Thermal magnetization of the spin-½ XY model in a field on the three-leg ladder at T = 5

The infinite three-leg ladder has sites A, B and C in each cell (x). With a bare letter meaning cell 0, the bonds of type 1 are the translates of A–A(1), B–B(1) and C–C(1); those of type 2 are the translates of A–B and B–C. Each site has Pauli matrices X, Y, Z, and H is the sum of −XᵢXⱼ − YᵢYⱼ over bonds of type 1, (1/2) XᵢXⱼ + (1/2) YᵢYⱼ over bonds of type 2 and −2 Zᵢ over sites. Bound ⟨Z₁⟩, where spin 1 is on A, in any equilibrium state at temperature T = 5 that has all of H's symmetries.

Bounds are rounded outwards (lower ones down, upper ones up), unless marked "about". Gaps come from the printed numbers.

In equilibrium no local operator a can lower the free energy, which gives the energy–entropy balance ⟨a†[H,a]⟩/T ≥ ⟨a†a⟩ ln(⟨a†a⟩/⟨aa†⟩). The right side is convex, and so at least its tangent (1 + t)⟨a†a⟩ − c⟨aa†⟩ whenever c ≥ eᵗ.

Number the nearby sites 2 = A(1), 3 = A(−1), 4 = B, 5 = A(2), 6 = B(1). Then [H, X₁] = 2iZ₁Y₂ + 2iZ₁Y₃ − iZ₁Y₄ − 4iY₁ and [H, Z₁] = 2iY₁X₂ + 2iY₁X₃ − 2iX₁Y₂ − 2iX₁Y₃ − iY₁X₄ + iX₁Y₄, and so on. Symmetry, with complex conjugation, reduces the averages needed below to m₁ = ⟨Z₁⟩, m₂ = ⟨X₁X₂⟩, m₃ = ⟨Z₁Z₂⟩, m₄ = ⟨X₁X₄⟩, m₅ = ⟨Z₁X₂X₃⟩, m₆ = ⟨Z₁X₂X₄⟩, m₇ = ⟨X₂X₃⟩, m₈ = ⟨X₂X₄⟩, m₉ = ⟨X₁X₂Z₃⟩ and m₁₀ = ⟨X₁Z₂X₄⟩. Each inequality is scaled to whole numbers.

For a lower bound:
a = Z₂ + X₁X₂ + Y₁Y₂ + Z₁Z₂ has ⟨a†a⟩ = 4 + 2m₁ − 4m₂ − 2m₃, ⟨aa†⟩ = 4 + 2m₁ − 4m₂ − 2m₃ and ⟨a†[H,a]⟩ = 24m₂ − 10m₄ − 8m₅ + 4m₆ − 16m₇ + 8m₈ + 8m₉ − 4m₁₀, and with t = 0, c = 1 gives 12m₂ − 5m₄ − 4m₅ + 2m₆ − 8m₇ + 4m₈ + 4m₉ − 2m₁₀ ≥ 0.
a = X₂ + iY₂ + X₁ + iY₁ has ⟨a†a⟩ = 4 − 4m₁ + 4m₂, ⟨aa†⟩ = 4 + 4m₁ + 4m₂ and ⟨a†[H,a]⟩ = −16 + 24m₁ − 8m₃ − 4m₄ + 8m₅ − 4m₆, and with t = −1/8, c = 23/26 gives −411 + 1539m₁ + 5m₂ − 208m₃ − 104m₄ + 208m₅ − 104m₆ ≥ 0.
a = X₂ + iY₂ + X₁Z₂ + iZ₁Y₂ has ⟨a†a⟩ = 4 + 2m₂ − 2m₃, ⟨aa†⟩ = 4 + 4m₁ − 2m₂ + 2m₃ and ⟨a†[H,a]⟩ = −4 + 8m₁ + 12m₂ + 8m₃ − 8m₄ − 4m₅ + 2m₆ + 4m₇ − 2m₈ + 4m₉ − 2m₁₀, and with t = 1/4, c = 9/7 gives −46 + 472m₁ − 187m₂ + 467m₃ − 112m₄ − 56m₅ + 28m₆ + 56m₇ − 28m₈ + 56m₉ − 28m₁₀ ≥ 0.
a = X₂ + iY₂ − X₁ − iY₁ has ⟨a†a⟩ = 4 − 4m₁ − 4m₂, ⟨aa†⟩ = 4 + 4m₁ − 4m₂ and ⟨a†[H,a]⟩ = −16 + 8m₁ + 32m₂ + 8m₃ − 4m₄ − 8m₅ + 4m₆, and with t = −1/4, c = 11/14 gives −107 + 271m₁ + 219m₂ + 56m₃ − 28m₄ − 56m₅ + 28m₆ ≥ 0.
a = X₂ + iY₂ + X₁Z₂ + iY₁Z₂ has ⟨a†a⟩ = 4 − 4m₁ + 4m₂, ⟨aa†⟩ = 4 + 4m₁ − 4m₂ and ⟨a†[H,a]⟩ = −8 + 8m₁ + 8m₂ − 8m₄ + 8m₇ − 4m₈ − 8m₉ + 4m₁₀, and with t = 1/2, c = 5/3 gives −7 + 107m₁ − 83m₂ − 12m₄ + 12m₇ − 6m₈ − 12m₉ + 6m₁₀ ≥ 0.
Added with weights 63, 5, 1, 12, 39, these make −3658 + 15592m₁ − 15m₂ + 99m₃ − 1751m₄ + 60m₅ − 30m₆ + 20m₇ − 10m₈ − 160m₉ + 80m₁₀ ≥ 0. As no m exceeds 1 in size, m₁ ≥ 1433/15592, about 0.092.

For an upper bound:
a = X₂ − iY₂ + X₁ − iY₁ has ⟨a†a⟩ = 4 + 4m₁ + 4m₂, ⟨aa†⟩ = 4 − 4m₁ + 4m₂ and ⟨a†[H,a]⟩ = 16 + 8m₁ + 32m₂ − 8m₃ − 4m₄ − 8m₅ + 4m₆, and with t = 1, c = 11/4 gives 31 − 87m₁ + 47m₂ − 8m₃ − 4m₄ − 8m₅ + 4m₆ ≥ 0.
a = X₂ − iY₂ − X₁ + iY₁ has ⟨a†a⟩ = 4 + 4m₁ − 4m₂, ⟨aa†⟩ = 4 − 4m₁ − 4m₂ and ⟨a†[H,a]⟩ = 16 + 24m₁ + 8m₃ − 4m₄ + 8m₅ − 4m₆, and with t = 3/2, c = 9/2 gives 14 − 29m₁ − 10m₂ + 2m₃ − m₄ + 2m₅ − m₆ ≥ 0.
Added with weights 2, 9, these make 188 − 435m₁ + 4m₂ + 2m₃ − 17m₄ + 2m₅ − m₆ ≥ 0. As no m exceeds 1 in size, m₁ ≤ 214/435, about 0.492.

Imposing this for every a on k connected sites, at 12 equally spaced t up to ±1.375, with stationarity and positive density matrices on k + 1 sites, is a semidefinite program. Gaps are relative to a 14-site cluster's uncertified 0.35.
k | shapes of k sites | unknown averages | m₁ ≥ | m₁ ≤ | gap | time
1 | 2 | 8 | −0.054 | 0.519 | 164% | 0.3 s
2 | 3 | 33 | 0.252 | 0.425 | 49% | 0.3 s
3 | 5 | 186 | 0.293 | 0.402 | 31% | 7 s

At k = 3, the range is [−1.000, 1.000] without the balance inequalities, [0.290, 0.665] with only the negative t, [0.229, 0.402] with only the positive t, and [0.289, 0.410] with four t up to ±1.125. Leaving out stationarity gives [0.291, 0.403]. At other temperatures, with the t spaced to suit, it is [0.095, 0.103] at T = 20, [0.177, 0.208] at T = 10, [0.376, 0.652] at T = 5/2 and [0.373, 0.817] at T = 5/4.